Error bounds on the dipole moment μ_z of thionyl chloride

Thionyl chloride, Cl₂OS, has the SMILES ClS(Cl)=O, whose order numbers its heavy atoms. The conformer taken has these (x, y, z) in Å and their images under x → −x: Cl1 (1.57, −0.17, 0.89), S2 (0, 0.54, −0.27), O4 (0, −0.20, −1.51). Ĥ is the Coulomb Hamiltonian of 8 electrons (50 more are frozen) in 7 orbitals: 17a′² 10a″² 11a″² 18a′² of Hartree–Fock (RHF) in cc-pVDZ, and the span of their 3 most occupied MP2 natural virtuals. Its rounded integrals define a finite-basis problem, not the continuum one. Energies are in mEh, with totals counted from E(RHF) = −1391.319 Eh. The Fock levels are 17a′ −502, 10a″ −483, 11a″ −477, 18a′ −435 (29% on O4), 19a′ 192 (49% on S2), 12a″ 203 (54% on S2) and 20a′ 424. Percentages are uncertified weights of orbitals on atoms and, below, of vectors in excitations i → a of the RHF determinant (only the largest are listed).

ψ is the lowest of 254 ¹A′ states (in Cs), and A is the dipole moment μ_z, Σqz over all charges q, about the centre of nuclear charge (in D). Operators are projected on these states. Enclose ⟨A⟩ in ψ from the means E, a and standard deviations σ, Δ of Ĥ, A in trial states φ: the normalized Møller–Plesset wavefunctions through a given order. A sharp floor under the second level may be used. Bounds are rounded outwards. Widths are taken from the printed bounds; other table entries, intermediate steps and diagnostics use unrounded values.

As an exception, ratios quoted in the text come from the printed numbers. Bounds on sin θ and the margin after ± are rounded up, and the worst-case cos θ down.

The one-electron matrix of A has the rounded eigenvalues −2.95, −2.92, −1.39, −1.33, 0.68, 3.01, 4.46, and the frozen electrons add 6.08. Filling the unrounded ones from either end with 4 pairs gives A₋ = −11.2 ≤ A ≤ A₊ = 19.8. Shell by shell, RHF gives 6.082 (frozen electrons) − 2×1.078 (17a′) − 2×0.456 (10a″) − 2×2.455 (11a″) + 2×1.438 (18a′) ≈ 0.98. The determinant's Δ² = 2×2.63² (18a′ → 19a′) + 2×1.84² (10a″ → 12a″) + 2×1.53² (17a′ → 20a′) + 2×0.947² (17a′ → 19a′) + 2×0.791² (11a″ → 12a″) + 2×0.520² (18a′ → 20a′) ≈ 5.37², and its σ² = 157² is 12% 10a″ 18a′ → 19a′ 12a″, 11% 18a′² → 19a′² and 10% 17a′ 18a′ → 19a′ 20a′. The second ¹A′ level (71% 18a′ → 19a′), rounded down, is β = 344. A verified Cholesky factorization of Ĥ − β plus a rank-one term proves that only ψ lies below it (this step needs the whole matrix, and is not timed below).

Write ψ = φ cos θ + χ sin θ, with χ ⊥ φ. Any admixture of levels above β adds to the spread of φ's energy, so (Temple, Eckart) tan θ ≤ σ/(β − E), which for order 1 is 45.30/(344 + 21.4): at worst, sin θ = 0.1231 and cos θ = 0.9923. If B ⪰ 0 has mean b in φ, Cauchy–Schwarz gives ⟨B⟩ ≥ ⟨ψ|B|φ⟩²/b ≥ (b cos θ − Δ sin θ)²/b for a positive bracket (Weinhold). Here a = 0.99 and Δ = 4.800. For B = A + 11.2 the bracket is 12.19×0.9923 − 4.800×0.1231 = 11.51, so ⟨A⟩ ≥ −11.2 + 11.51²/12.19 ≈ −0.4. For B = 19.8 − A the bracket is 18.81×0.9923 − 4.800×0.1231 = 18.07, so ⟨A⟩ ≤ 19.8 − 18.07²/18.81 ≈ 2.5. Without Δ, the bound a ± (A₊ − A₋) sin θ = 0.99 ± 3.82 is 2.6 times as wide.

The same steps for each trial state, with the milliseconds taken to find it, give:
φ | dimension | ms | E | σ | a | Δ | sin θ ≤ | lower | upper
RHF | 1 | <0.1 | 0.0 | 157 | 0.98 | 5.37 | 0.415 | −4.8 | 8.0
order 1 | 49 | 0.2 | −21.4 | 45.3 | 0.99 | 4.80 | 0.124 | −0.4 | 2.5
order 2 | 218 | 0.2 | −23.3 | 16.7 | 0.96 | 4.68 | 0.0454 | 0.51 | 1.43
order 3 | 254 | 0.3 | −23.5 | 6.62 | 0.94 | 4.65 | 0.0181 | 0.77 | 1.12
order 4 | 254 | 0.3 | −23.6 | 2.70 | 0.93 | 4.64 | 0.00736 | 0.86 | 1.01
order 6 | 254 | 0.4 | −23.6 | 0.472 | 0.929 | 4.64 | 0.00129 | 0.917 | 0.942
order 8 | 254 | 0.5 | −23.6 | 0.0835 | 0.9288 | 4.64 | 0.000228 | 0.9266 | 0.9309

The RHF value, 0.98084, is first excluded by order 6, and order 8 proves that correlation in this space lowers ⟨A⟩ by 0.0499 to 0.0543 D. ⟨A⟩ is positive, as order 2 is the first to prove. The width at order 8 is 8.3% of 0.0521, the distance from RHF's 0.9808 to the uncertified true 0.9287.

Diagonalization (uncertified) gives E₀ = −23.58 and ⟨A⟩ = 0.92870, and locates the slack. For some of the trial states, the table compares the bound on sin θ that an exact E₀ would allow with the true value, and then shows what the error χ is made of and how much it changes ⟨A⟩:
φ | E − E₀ | Eckart's √((E − E₀)/(β − E₀)) | true sin θ | χ | unsigned cosine of χ and (A − a)φ | linear term, sin 2θ ⟨χ, Aφ⟩ | ⟨A⟩ − a
order 1 | 2.2 | 0.078 | 0.053 | 69% doubles | 0.12 | −0.062 | −0.059
order 2 | 0.32 | 0.030 | 0.022 | 49% doubles | 0.17 | −0.035 | −0.034
order 3 | 0.053 | 0.013 | 0.0094 | 50% singles | 0.17 | −0.015 | −0.015
order 4 | 0.0093 | 0.0051 | 0.0040 | 53% singles | 0.15 | −0.0057 | −0.0057
order 6 | 0.00029 | 0.00089 | 0.00071 | 50% singles | 0.11 | −0.00070 | −0.00070

At order 2, the bound on sin θ is 2.1 times the truth: it allows for an error only 368 above E₀, while the root-mean-square excitation is 760.

With order 8's sin θ ≤ 0.000228, other observables are bounded too:
observable | range | RHF | a | Δ | lower | upper
kinetic energy, ½Σp² over the 8 active electrons (in Eh) | [17.2, 27.5] | 19.2369 | 19.2520 | 1.65 | 19.2512 | 19.2528
spatial extent, Σr² over the 8 active electrons, about the centre of nuclear charge (in a₀²) | [90.5, 112.9] | 110.7591 | 110.6870 | 2.32 | 110.6859 | 110.6881

Varying S2–O4 (moving its two sides rigidly), with new orbitals, order 8 gives:
S2–O4 | β − E | σ | sin θ ≤ | range | a | Δ | lower | upper
1.30 Å | 378 | 0.0926 | 0.000245 | [−8.8, 13] | −0.3095 | 3.74 | −0.3114 | −0.3076
1.44 Å | 368 | 0.0835 | 0.000228 | [−11.2, 19.8] | 0.9288 | 4.64 | 0.9266 | 0.9309
1.70 Å | 326 | 0.179 | 0.000549 | [−13.2, 33.9] | 2.530 | 4.96 | 2.524 | 2.536
1.90 Å | 219 | 0.530 | 0.00242 | [−9.8, 39.4] | 3.036 | 4.82 | 3.012 | 3.060
2.30 Å | 317 | 0.230 | 0.000724 | [−6.8, 27.5] | 1.431 | 4.80 | 1.424 | 1.439

So ⟨A⟩ is higher at 1.90 Å than at any other value shown, and it has opposite signs at 1.30 Å and 1.44 Å.